Sharing the kinetic energy among the terms of the potential 10 ln r + r + r⁶

In the continuum in three dimensions, H = −∇² + V(r) (ħ = 1, mass ½), with V(r) = 10 ln r + r + r⁶. Bound the lowest level E for ℓ = 0, ℓ = 2 and ℓ = 4 by splitting H into three one-term problems. Errors, in brackets, are relative to the kinetic energy.

Bounds are rounded outwards (lower ones down, upper ones up), and the scaled levels ε are rounded down. Errors come from the printed numbers.

Give each term a share x of T = −∇². The lowest level of a sum is at least the sum of the lowest levels, which by scaling are 10[ε − ½ ln(10/x)] for 10 ln r, x^(1/3) ε for r and x^(3/4) ε for r⁶. Each ε is the level for coefficients of unit size. It depends on λ, where the centrifugal term is (λ² − ¼)/r². Validated node counts bound ε from below. The best shares make ⟨T⟩ equal in the pieces' own ground states. Next, λ²/r² can have its own shares y, so that a piece's kinetic part is proportional to x(−d²/dr² − 1/(4r²)) + yλ²/r², and its own λ is λ√(y/x). The best y make the pieces agree on ⟨1/r²⟩ too. Moments are uncertified, as is a piece's slack, which is its energy in the true state minus its lowest level. Errors are measured from the middle of the true level's interval.

For ℓ = 0, λ = 0.5, and the true level has −0.1138 < E < −0.1137, ⟨T⟩ ≈ 6.05 and ⟨1/r²⟩ ≈ 9.35. With ε = 1.04433, 2.3381 and 4.33859, equal shares give −6.563 + 1.621 + 1.903, or E ≥ −3.04 (48%), and ⟨T⟩ ≈ 15.0, 1.62 and 4.28. Shares 0.8553, 0.0487 and 0.096 give −1.851 + 0.854 + 0.748, or E ≥ −0.25 (2.3%), with ⟨T⟩ ≈ 5.85, 5.84 and 5.85, and ⟨1/r²⟩ ≈ 9.51, 8.43 and 6.64. With both kinds of share:
term | x | y | own λ | ε | level | ⟨1/r²⟩ | share of slack
10 ln r | 0.807 | 0.906 | 0.52978 | 1.06826 | −1.902 | 9.29 | 34%
r | 0.053 | 0.0403 | 0.43600 | 2.26557 | 0.851 | 9.28 | 1%
r⁶ | 0.14 | 0.0537 | 0.30967 | 3.6516 | 0.836 | 9.29 | 65%
This sums to E ≥ −0.22 (1.8%), so y removes 22% of the error. The radial function exp(−½(r/b)²) has ⟨H⟩ ≈ 1.5/b² + 0.18245 + 10 ln b + 1.12838b + 13.125b⁶. At b = 0.503 that is 5.9286 − 6.6892 + 0.5676 + 0.2126, so E ≤ 0.02 (2.2%). The radial function exp(−½(r/b)^1.6) has ⟨H⟩ ≈ 0.977966/b² + 2.11775 + 10 ln b + 1.39425b + 67.2501b⁶. At b = 0.4 that is 6.1123 − 7.0452 + 0.5577 + 0.2755, so E ≤ −0.099 (0.24%).

For ℓ = 2, λ = 2.5, and the true level has 14.4162 < E < 14.4163, ⟨T⟩ ≈ 11.8 and ⟨1/r²⟩ ≈ 1.33. With ε = 2.0133, 4.24818 and 13.3541, equal shares give 3.13 + 2.95 + 5.86, or E ≥ 11.9 (21%), and ⟨T⟩ ≈ 15.0, 2.95 and 13.2. Shares 0.426, 0.042 and 0.532 give 4.353 + 1.477 + 8.319, or E ≥ 14.14 (2.3%), with ⟨T⟩ ≈ 11.7, 11.7 and 11.7, and ⟨1/r²⟩ ≈ 1.46, 1.39 and 1.23. With both kinds of share:
term | x | y | own λ | ε | level | ⟨1/r²⟩
10 ln r | 0.24 | 0.4995 | 3.6066 | 2.30913 | 4.4428 | 1.34
r | 0.032 | 0.0455 | 2.9811 | 4.64296 | 1.4740 | 1.34
r⁶ | 0.728 | 0.455 | 1.9764 | 10.7068 | 8.4384 | 1.34
This sums to E ≥ 14.355 (0.52%), so y removes 78% of the error. The radial function r² exp(−½(r/b)^2.2) has ⟨H⟩ ≈ 4.34032/b² + 4.5098 + 10 ln b + 1.62763b + 43.1999b⁶. At b = 0.605 that is 11.8580 − 0.5155 + 0.9847 + 2.1184, so E ≤ 14.446 (0.25%).

For ℓ = 4, λ = 4.5, and the true level has 28.1349 < E < 28.1350, ⟨T⟩ ≈ 20.4 and ⟨1/r²⟩ ≈ 0.796. With ε = 2.49711, 5.79442 and 25.0415, equal shares give 7.97 + 4.02 + 10.99, or E ≥ 22.9 (26%), and ⟨T⟩ ≈ 15.0, 4.02 and 24.7. Shares 0.246, 0.0292 and 0.7248 give 6.446 + 1.784 + 19.671, or E ≥ 27.90 (1.2%), with ⟨T⟩ ≈ 20.3, 20.4 and 20.4, and ⟨1/r²⟩ ≈ 0.867, 0.843 and 0.773. With both kinds of share:
term | x | y | own λ | ε | level | ⟨1/r²⟩
10 ln r | 0.1 | 0.283 | 7.5702 | 2.96029 | 6.5770 | 0.798
r | 0.017 | 0.0325 | 6.2220 | 6.97479 | 1.7934 | 0.797
r⁶ | 0.883 | 0.6845 | 3.9620 | 21.6692 | 19.7385 | 0.797
This sums to E ≥ 28.108 (0.13%), so y removes 89% of the error. The radial function r⁴ exp(−½(r/b)^2.5) has ⟨H⟩ ≈ 9.48866/b² + 5.45474 + 10 ln b + 1.75983b + 48.9938b⁶. At b = 0.682 that is 20.4003 + 1.6275 + 1.2002 + 4.9300, so E ≤ 28.158 (0.11%).